A correlation in the hard-core lattice gas on the square lattice with two types of bond

The infinite square lattice has sites A and B in each cell (x,y). With a bare letter meaning cell 0, the bonds of type 1 are the translates of A–A(0,1), A–B and A–B(−1,0); those of type 2 are the translates of B–B(0,1). Each site holds n = 0 or 1 particles. The Boltzmann weight has a factor (1 − nᵢnⱼ) for each bond of type 1, (1/10)^(nᵢnⱼ) for each bond of type 2 and (1/3)^nᵢ for each site. Bound ⟨nᵢnⱼ⟩ on sites A and B(0,−1), averaged over the lattice's symmetries, in any periodic Gibbs state.

Bounds are rounded outwards (lower ones down, upper ones up), and the gaps between them come from the printed numbers.

Averaging over lattice symmetries keeps a state Gibbs. In a Gibbs state any finite set of free sites has Boltzmann probabilities given its boundary (the Dobrushin–Lanford–Ruelle equations), but the boundary's distribution is unknown. So any quantity's average lies between its least and greatest conditional mean, and terms that average to zero by symmetry may be added to it first. The tables give these conditional means, with one boundary state for each distinct row of means, and in each ⟨X⟩ is the wanted average. Boundary states that break an exclusion, or leave the free sites no allowed state, cannot occur and are left out.

Let site 0 = A be free, with the boundary 1 = A(0,1), 2 = A(0,−1), 3 = B, 4 = B(−1,0). Take X = (n₁n₃ + n₁n₄ + n₂n₃ + n₂n₄)/4, Y = n₀ and V = (n₁ + n₂)/2. By symmetry ⟨Y⟩ = ⟨V⟩.
boundary | odds 0:1 | X | Y | V | X + (4/5)(Y − V)
0000 | 3:1 | 0 | 1/4 | 0 | 1/5
0001 | 1:0 | 0 | 0 | 0 | 0
0100 | 1:0 | 0 | 0 | 1/2 | −0.400
0101 | 1:0 | 1/4 | 0 | 1/2 | −0.150
0111 | 1:0 | 1/2 | 0 | 1/2 | 0.100
1100 | 1:0 | 0 | 0 | 1 | −0.800
1101 | 1:0 | 1/2 | 0 | 1 | −0.300
1111 | 1:0 | 1 | 0 | 1 | 1/5
X is least at 0000, 0001 and two other rows, so ⟨X⟩ ≥ 0. X + (4/5)(Y − V) is greatest at 0000 and 1111, so ⟨X⟩ ≤ 1/5.

Let sites 0 = B(−1,0) and 1 = A be free, with the boundary 2 = A(−1,0), 3 = B(−1,1), 4 = B(−1,−1), 5 = A(0,1), 6 = A(0,−1), 7 = B. Take X = (n₀n₅ + n₀n₆)/2, Y = n₁ and V = (n₅ + n₆)/2. By symmetry ⟨Y⟩ = ⟨V⟩.
boundary | odds 00:01:10 | X | Y | V | X + (1/5)(Y − V)
000000 | 3:1:1 | 0 | 1/5 | 0 | 0.040
000001 | 3:0:1 | 0 | 0 | 0 | 0
000010 | 3:0:1 | 1/8 | 0 | 1/2 | 0.025
000110 | 3:0:1 | 1/4 | 0 | 1 | 1/20
001000 | 30:10:1 | 0 | 10/41 | 0 | 0.049
001100 | 30:0:1 | 1/62 | 0 | 1/2 | −0.084
011000 | 300:100:1 | 0 | 100/401 | 0 | 0.0499
100000 | 3:1:0 | 0 | 1/4 | 0 | 1/20
100010 | 1:0:0 | 0 | 0 | 1/2 | −0.100
100110 | 1:0:0 | 0 | 0 | 1 | −0.200
X is least at 000000, 000001 and five other rows, so ⟨X⟩ ≥ 0. X + (1/5)(Y − V) is greatest at 000110 and 100000, so ⟨X⟩ ≤ 1/20.

Let sites 0 = B(−1,−1), 1 = B(−1,0) and 2 = A be free, with the boundary 3 = A(−1,−1), 4 = A(0,−1), 5 = B(−1,−2), 6 = A(−1,0), 7 = B(−1,1), 8 = A(0,1), 9 = B. Take X = n₀n₂, Y = n₀, V = n₁ and W = n₀n₆. By symmetry ⟨Y⟩ = ⟨V⟩ and ⟨X⟩ = ⟨W⟩.
boundary | odds 000:001:010:100:101:110 | X | Y | V | W | X − (X − W) | X − (3/19)(Y − V) − (2/23)(X − W)
0000000 | 90:30:30:30:10:1 | 10/191 | 41/191 | 31/191 | 0 | 0 | 0.03954
0000001 | 90:0:30:30:0:1 | 0 | 31/151 | 31/151 | 0 | 0 | 0
0000100 | 900:300:30:300:100:1 | 100/1631 | 401/1631 | 31/1631 | 0 | 0 | 0.020
0000101 | 900:0:30:300:0:1 | 0 | 301/1231 | 31/1231 | 0 | 0 | −0.035
0001000 | 9:3:0:3:1:0 | 1/16 | 1/4 | 0 | 1/4 | 0.250 | 0.039
0001001 | 3:0:0:1:0:0 | 0 | 1/4 | 0 | 1/4 | 0.250 | −0.018
0010000 | 900:300:300:30:10:1 | 10/1541 | 41/1541 | 301/1541 | 0 | 0 | 0.033
0010001 | 900:0:300:30:0:1 | 0 | 31/1231 | 301/1231 | 0 | 0 | 0.035
0010100 | 9000:3000:300:300:100:1 | 100/12701 | 401/12701 | 301/12701 | 0 | 0 | 0.006
0010101 | 9000:0:300:300:0:1 | 0 | 301/9601 | 301/9601 | 0 | 0 | 0
0011000 | 90:30:0:3:1:0 | 1/124 | 1/31 | 0 | 1/31 | 0.032 | 0.005
0011001 | 30:0:0:1:0:0 | 0 | 1/31 | 0 | 1/31 | 0.032 | −0.002
0100000 | 3:0:1:0:0:0 | 0 | 0 | 1/4 | 0 | 0 | 0.039
0100100 | 30:0:1:0:0:0 | 0 | 0 | 1/31 | 0 | 0 | 0.005
0101000 | 1:0:0:0:0:0 | 0 | 0 | 0 | 0 | 0 | 0
1000000 | 3:1:1:0:0:0 | 0 | 0 | 1/5 | 0 | 0 | 0.032
1000100 | 30:10:1:0:0:0 | 0 | 0 | 1/41 | 0 | 0 | 0.004
X − (X − W) is least at 0000000, 0000001 and eleven other rows, so ⟨X⟩ ≥ 0. X − (3/19)(Y − V) − (2/23)(X − W) is greatest at 0000000, so ⟨X⟩ ≤ 0.0396.

Using every such identity gives a linear program for the boundary states' probabilities. Each row below adds one set of free sites, which replaces any that it contains. Gaps are relative to |⟨nᵢnⱼ⟩|, which is 0.0268 at the last row's midpoint.
region added | unknowns | ⟨nᵢnⱼ⟩ ≥ | ⟨nᵢnⱼ⟩ ≤ | gap | time
each single site | 18 | 0.000 | 0.200 | 746% | 0.01 s
A, A(0,1) | 33 | 0.000 | 0.046 | 172% | 0.01 s
B, B(0,1) | 38 | 0.000 | 0.040 | 149% | 0.01 s
B(−1,0), A | 62 | 0.002 | 0.037 | 131% | 0.03 s
B(−1,0), A, A(0,1) | 110 | 0.023 | 0.037 | 52% | 0.04 s
B(−1,−1), B(−1,0), A | 168 | 0.023 | 0.037 | 52% | 0.09 s
A, B(−1,1), A(0,1), A(0,2) | 216 | 0.024 | 0.037 | 49% | 0.09 s
A, B(−1,1), A(0,1), B(0,1), A(0,2) | 156 | 0.025 | 0.037 | 45% | 0.06 s
B(−1,0), A, B(−1,1), A(0,1), B(0,1), A(0,2) | 288 | 0.0250 | 0.0287 | 14% | 0.3 s
A, B, A(0,1), B(0,1), A(1,1), A(0,2), B(0,2) | 600 | 0.0251 | 0.0284 | 12% | 2 s

In row 9, the range is [0.0000, 0.0626] from one region and its own symmetries alone, [0.0229, 0.0317] with identities between single sites and [0.0250, 0.0289] with those between pairs. The largest shifts, in total variation, that each neighbour alone can cause in a site's distribution sum to as much as 4×1/4 = 1.00, so Dobrushin's criterion does not apply. With the weight (1/10)^(nᵢnⱼ) changed to w^(nᵢnⱼ), row 9 gives [0.0249, 0.0286] at w = 1/20, [0.0253, 0.0287] at w = 1/6 and [0.0255, 0.0287] at w = 1/4.